The best order of 5 unequal ions in a linear harmonic trap

5 classical particles move on the x axis: 2 of kind A (charge q = 1, trap energy 0.5x²), 1 of kind B (charge q = 2, trap energy x²), 1 of kind C (charge q = 4, trap energy 2x²) and 1 of kind D (charge q = 9, trap energy 4.5x²). A pair at distance r adds qq′/r. Find the order in the ground state, and enclose its energy E₀.

Bounds, including the cost of other orders, are rounded outwards (lower ones down, upper ones up), and the closest rival's energy down and its slack up. Percentages come from the printed bounds.

Clusters first. Write each trap energy as kx²/2. The k total 17, so Lagrange's identity bounds the trap energy below by Σ_pairs kk′r²/34, and each pair can be minimized alone.
pair | number | energy | best r | minimum
AA | 1 | (1/34)r² + 1/r | 2.571 | 0.5834
AB | 2 | (1/17)r² + 2/r | 2.571 | 1.1667
AC | 2 | (2/17)r² + 4/r | 2.571 | 2.3335
AD | 2 | (9/34)r² + 9/r | 2.571 | 5.2503
BC | 1 | (4/17)r² + 8/r | 2.571 | 4.6669
BD | 1 | (9/17)r² + 18/r | 2.571 | 10.5006
CD | 1 | (18/17)r² + 36/r | 2.571 | 21.0012
So E₀ ≥ 54.25. The sum of a triple's three such pair energies has the minimum (certified as below) ABA 3.180 (×1), ACA 5.563 (×1), ADA 11.434 (×1), ACB 8.740 (×2), ADB 17.586 (×2), ADC 29.816 (×2), BDC 38.526 (×1). Each pair lies in 3 triples, and dividing the total by 3 gives E₀ ≥ 56.99. The 5 clusters of 4, divided by 3, give 60.00.

In a fixed order each pair energy is convex in x′ − x, so it lies above its tangent at trial positions, a constant force qq′/r². The particles then decouple. With G the net force on one from the others, minimizing kx²/2 − Gx gives E ≥ E_trial − Σ (kx − G)²/(2k) for that whole order. Take ABDCA at −3.15, −2.12, −0.3, 1.75, 3.1. For each later particle, a row gives the distance, the pair energy and the force on that particle.
A₁ | 1.03, 1.9417, 1.885 | 2.85, 3.1579, 1.108 | 4.9, 0.8163, 0.167 | 6.25, 0.16, 0.026
B₂ | 1.82, 9.8901, 5.434 | 3.87, 2.0672, 0.534 | 5.22, 0.3831, 0.073
D₃ | 2.05, 17.561, 8.566 | 3.4, 2.6471, 0.779
C₄ | 1.35, 2.963, 2.195
particle | G | kx | slack
A₁ | −3.186 | −3.15 | 0.00065
B₂ | −4.156 | −4.24 | 0.0018
D₃ | −2.803 | −2.7 | 0.00059
C₄ | 7.072 | 7 | 0.00065
A₅ | 3.073 | 3.1 | 0.00036
The rows' pair energies sum to 6.0759 + 12.3404 + 20.2081 + 2.963, and the trap adds 20.7907. The minimum for ABDCA is therefore in [62.3740, 62.3781].

trial for ABDCA | lower | upper | gap/E₀
equal spacing 1.6 from −3.3, matched to the equilibrium | 51 | 65 | 22%
equilibrium rounded to 0.1 | 62.25 | 62.41 | 0.26%
equilibrium rounded to 0.01 | 62.3740 | 62.3781 | 0.0066%
equilibrium rounded to 0.001 | 62.377488 | 62.377524 | 5.8×10⁻⁵%
Measured from the final upper bound, the cluster bounds leave 13%, 8.6% and 3.8%.

The closest rival, ACDAB, taken at −3.1, −1.75, 0.3, 1.85, 2.79, has the unbalanced forces 0.028, −0.068, −0.004, −0.018, 0.032, so it can't go below its energy less its slack, 62.579 − 0.002 = 62.577. Certifying all 30 orders (up to reflection) at their equilibria, in interval arithmetic, took 0.05 s. The table has the lowest 14 and the highest two.
rank | order | spacings | E, at least
1 | ABDCA | 1.04, 1.81, 2.05, 1.34 | 62.377517
2 | ACDAB | 1.34, 2.05, 1.55, 0.94 | 62.578
3 | AADCB | 0.84, 1.65, 2.01, 1.43 | 62.665
4 | AACDB | 0.80, 1.14, 2.00, 1.97 | 62.775
5 | AABDC | 0.78, 0.87, 1.71, 2.14 | 62.998
6 | ABDAC | 1.04, 1.81, 1.48, 1.12 | 63.002
7 | ACADB | 1.32, 1.06, 1.44, 1.97 | 63.033
8 | ABADC | 1.00, 0.85, 1.47, 2.13 | 63.052
9 | ABCDA | 1.00, 1.29, 1.97, 1.89 | 63.183
10 | BADAC | 0.94, 1.55, 1.48, 1.12 | 63.205
11 | AADBC | 0.84, 1.64, 1.66, 1.29 | 63.274
12 | BAADC | 0.87, 0.65, 1.44, 2.13 | 63.362
13 | ADCAB | 1.89, 1.97, 1.06, 0.89 | 63.44
14 | ACBDA | 1.31, 1.23, 1.64, 1.89 | 63.48
29 | CBAAD | 1.21, 0.70, 0.56, 1.34 | 66.38
30 | CAABD | 0.99, 0.56, 0.71, 1.58 | 66.39
The first equilibrium's energy is at most 62.377518. So 62.377517 ≤ E₀ ≤ 62.377518, and the ground state is ABDCA. Any inequivalent order costs at least 0.20 more, about 0.32% of E₀.